A particle in a polyiamond of 31 triangles

·· ▼A ▲B ▼C ·· ·· ·· ·· ·· ·· ··
▼D ▲E ▼F ▲G ▼H ▲I ▼J ·· ·· ▲K ▼L
·· ▼M ▲N ▼O ▲P ▼Q ▲R ▼S ▲T ▼U ··
·· ▲V ▼W ▲X ▼Y ▲Z ▼a ▲b ▼c ·· ··
·· ·· ·· ▼d ·· ·· ·· ▼e ·· ·· ··

These equilateral triangles of side 1 are joined along their common edges. Bound the lowest eigenvalue λ₁ of the continuum −∇² with hard walls. How much must be known about the higher levels?

Bounds are rounded outwards (lower ones down, upper ones up), and the tabulated levels μ are rounded down and Ritz values up. Gaps come from the printed bounds.

The area is 31√3/4, so Faber–Krahn gives λ₁ ≥ 1.353. Along the three lattice directions, chord lengths ℓ are at most (5, 4, 4) in P and Q; (4, 4, 4) in I, X, Y and b; (5, 4, 3) in M, N and O. Each chord costs at least π²/ℓ², |∇ψ|² is 2/3 of the three squared derivatives' sum, and no triangle, listed or not, has a smaller Σ1/ℓ² than the first, so λ₁ ≥ (2π²/3)(1/25 + 1/16 + 1/16) ≥ 1.085.

Crouzeix–Raviart functions are linear on each triangle and match only at edge midpoints. Their lowest level μ obeys μu = 16u − 4s, where s sums u over the other edges of an edge's two triangles. By Collatz–Wielandt, the largest s/u for any positive u on the 35 inner edges bounds μ from below:

edge | u | s | s/u ≤
AB | 16 | 16 + 39 = 55 | 3.438
BC | 16 | 16 + 39 = 55 | 3.438
BF | 39 | 16 + 16 + 44 + 62 = 138 | 3.539
DE | 22 | 44 + 33 = 77 | 3.500
EF | 44 | 39 + 22 + 33 + 62 = 156 | 3.546
EM | 33 | 22 + 44 + 51 = 117 | 3.546
FG | 62 | 39 + 44 + 53 + 83 = 219 | 3.533
GH | 53 | 62 + 83 + 43 = 188 | 3.548
GO | 83 | 62 + 53 + 83 + 97 = 295 | 3.555
HI | 43 | 53 + 31 + 67 = 151 | 3.512
IJ | 31 | 43 + 67 = 110 | 3.549
IQ | 67 | 43 + 31 + 91 + 72 = 237 | 3.538
KL | 2 | 4 | 2.000
KU | 4 | 2 + 11 = 13 | 3.250
MN | 51 | 33 + 83 + 64 = 180 | 3.530
NO | 83 | 83 + 51 + 64 + 97 = 295 | 3.555
NW | 64 | 51 + 83 + 34 + 56 = 224 | 3.500
OP | 97 | 83 + 83 + 91 + 87 = 344 | 3.547
PQ | 91 | 67 + 97 + 87 + 72 = 323 | 3.550
PY | 87 | 97 + 91 + 66 + 55 = 309 | 3.552
QR | 72 | 67 + 91 + 42 + 55 = 255 | 3.542
RS | 42 | 72 + 55 + 20 = 147 | 3.500
Ra | 55 | 72 + 42 + 42 + 38 = 194 | 3.528
ST | 20 | 42 + 11 + 15 = 68 | 3.400
TU | 11 | 4 + 20 + 15 = 39 | 3.546
Tc | 15 | 20 + 11 + 20 = 51 | 3.400
VW | 34 | 64 + 56 = 120 | 3.530
WX | 56 | 64 + 34 + 66 + 35 = 199 | 3.554
XY | 66 | 87 + 56 + 35 + 55 = 233 | 3.531
Xd | 35 | 56 + 66 = 122 | 3.486
YZ | 55 | 87 + 66 + 42 = 195 | 3.546
Za | 42 | 55 + 55 + 38 = 148 | 3.524
ab | 38 | 55 + 42 + 20 + 17 = 134 | 3.527
bc | 20 | 15 + 38 + 17 = 70 | 3.500
be | 17 | 38 + 20 = 58 | 3.412

So μ ≥ 16 − 4×295/83 = 148/83, from GO and NO. Liu's bound 1/λ₁ ≤ 1/μ + (0.1893h)² allows for what such functions miss on triangles of side h. With h = 1 it gives λ₁ ≥ 1.676. From above, take a continuous piecewise linear ψ with these values on the lattice with h = 1/2, where dots lie on the wall:

     ·   ·   ·   ·   ·
       ·   1   1   ·
 ·   ·   ·   4   ·   ·   ·   ·   ·       ·   ·   ·
   ·   2   7  10  10   8   4   ·       ·   0   ·
     ·   6  13  17  16  11   ·   ·   ·   0   ·
       ·   9  17  20  18  12   6   3   1   ·
         ·  11  17  18  15  10   6   3   ·
       ·   4   9  11  10   8   6   3   ·
     ·   ·   ·   4   ·   ·   ·   2   ·
               ·   ·           ·   ·
                 ·               ·

With Σψ² = 4057 and Σψψ′ = 10385 over neighbouring pairs, λ₁ ≤ 32(12171 − 10385)/(12171 + 10385) ≤ 2.534. On finer meshes, the same two methods give:

h | edges | μ | lower | upper | gap/upper | time
1/2 | 163 | 2.1199 | 2.080 | 2.527 | 18% | 10 ms
1/4 | 698 | 2.2226 | 2.211 | 2.369 | 6.7% | 20 ms
1/8 | 2884 | 2.2619 | 2.259 | 2.318 | 2.5% | 60 ms
1/16 | 11720 | 2.277 | 2.276 | 2.300 | 1.0% | 0.7 s (also bounding λ₂ to λ₅)

The finest mesh also proves λ₂ ≥ ρ = 4.29. For a normalized trial state u of energy Λ < ρ and a field σ with div σ = −Λu, let η² = ∫|σ − ∇u|². Lehmann–Goerisch gives 1/λ₁ ≤ 1/Λ + ρη²/(Λ²(ρ − Λ)).

degree | triangles | η² | lower | upper Λ | gap/upper | time
2 | 124 | 0.0405 | 2.231 | 2.3165 | 3.7% | 20 ms
4 | 124 | 0.010 | 2.272 | 2.2941 | 0.96% | 20 ms
2 | 268, graded | 0.0058 | 2.280 | 2.293 | 0.57% | 20 ms
4 | 412, graded | 4.8×10⁻⁵ | 2.28772 | 2.28783 | 0.0048% | 60 ms

Keep degree 4 without grading, whose lowest Ritz values are 2.295, 4.326, 6.050 and 6.707. With n states, ρ must bound level n + 1 and exceed the n-th of these.

n | source of ρ | ρ | λ₁ ≥ | gap/2.295
1 | two equal discs (Krahn–Szegő) | 2.70 | 2.229 | 2.9%
1 | h = 1/2 | 3.86 | 2.269 | 1.1%
1 | h = 1/4 | 4.16 | 2.271 | 1.0%
1 | h = 1/16 | 4.29 | 2.272 | 1.0%
2 | h = 1/16 | 5.99 | 2.277 | 0.78%
4 | h = 1/16 | 9.00 | 2.280 | 0.65%